Particular solutions in a convex triangle

The vertices are A(0, 0), B(4, 1) and C(2, 3), anticlockwise. Enclose the lowest eigenvalues of the continuum −∇² with hard walls.

Bounds are rounded outwards (lower ones down, upper ones up), and the relative error ε is rounded up.

In polar coordinates about a corner, with θ = 0 on the next side and continuous across the polygon, write [ν] = J_ν(2.18r) sin νθ. If ν is a multiple of 180°/angle, this vanishes on both adjacent sides. The sum u of the terms below solves −∇²u = 2.18²u exactly, and is fitted to be small on the walls. Every fit starts from an accurate finite-element estimate of the level.

corner | angle | terms | r, θ at (2, 1.4) | value there
A | 42.27° | 0.76[4.258] + 0.22[8.516] | 2.441, 21.0° | 0.2935
B | 59.04° | 0.6[3.049] − 0.23[6.098] | 2.040, 33.7° | 0.2580
C | 78.69° | 0.97[2.287] + 0.13[4.575] + 0.41[6.862] | 1.600, 33.7° | 0.4464

side | u at its midpoint, corner by corner | proved bound on its size along the side
AB | 0.0058 | 0.019
BC | 0.0146 | 0.016
CA | 0.0099 | 0.014

On the disc of radius 0.85 about (2, 1.4), the angular mean of u is 0.998 J₀(2.18r), whose square integrates to 0.998²π×0.85²(J₀² + J₁²), with J₀ = 0.309 and J₁ = 0.582 at the rim. So ‖u‖ ≥ 0.990. Then ε = (wall maximum)√area/‖u‖ ≤ 0.019√5/0.990 ≤ 0.043, and Moler–Payne puts a level between 2.18²/(1 ± ε), in [4.55, 4.97]. It is λ₁, since finite elements prove λ₂ ≥ 9.77. Longer sums, with the wavenumber refitted, give:

terms | relative error ε | lower | upper | time
8 | 0.037 | 4.60 | 4.96 | 40 ms
16 | 0.00025 | 4.7840 | 4.7865 | 70 ms
24 | 3.4×10⁻⁵ | 4.78506 | 4.78539 | 80 ms
32 | 1.2×10⁻⁵ | 4.78516 | 4.78529 | 0.1 s
40 | 4.3×10⁻⁶ | 4.785203 | 4.785245 | 0.1 s
48 | 2.5×10⁻⁶ | 4.785211 | 4.785236 | 0.2 s

With one corner left out and all 24 terms placed at the others, ε is 0.00071 without C (ν = 2.287), 1.2×10⁻⁵ without A (ν = 4.258) and 7.1×10⁻⁶ without B (ν = 3.049).

Higher levels are enclosed in the same way, and numbered by finite-element bounds on their neighbours.

level | the one before ≤ | the next ≥ | ε, 48 terms | enclosure
2 | 4.79 | 12.2 | 7.5×10⁻⁶ | 9.86856 to 9.86871
3 | 9.87 | 16.2 | 1.3×10⁻⁵ | 12.38656 to 12.38690
4 | 12.4 | 20.0 | 1.5×10⁻⁵ | 16.50855 to 16.50905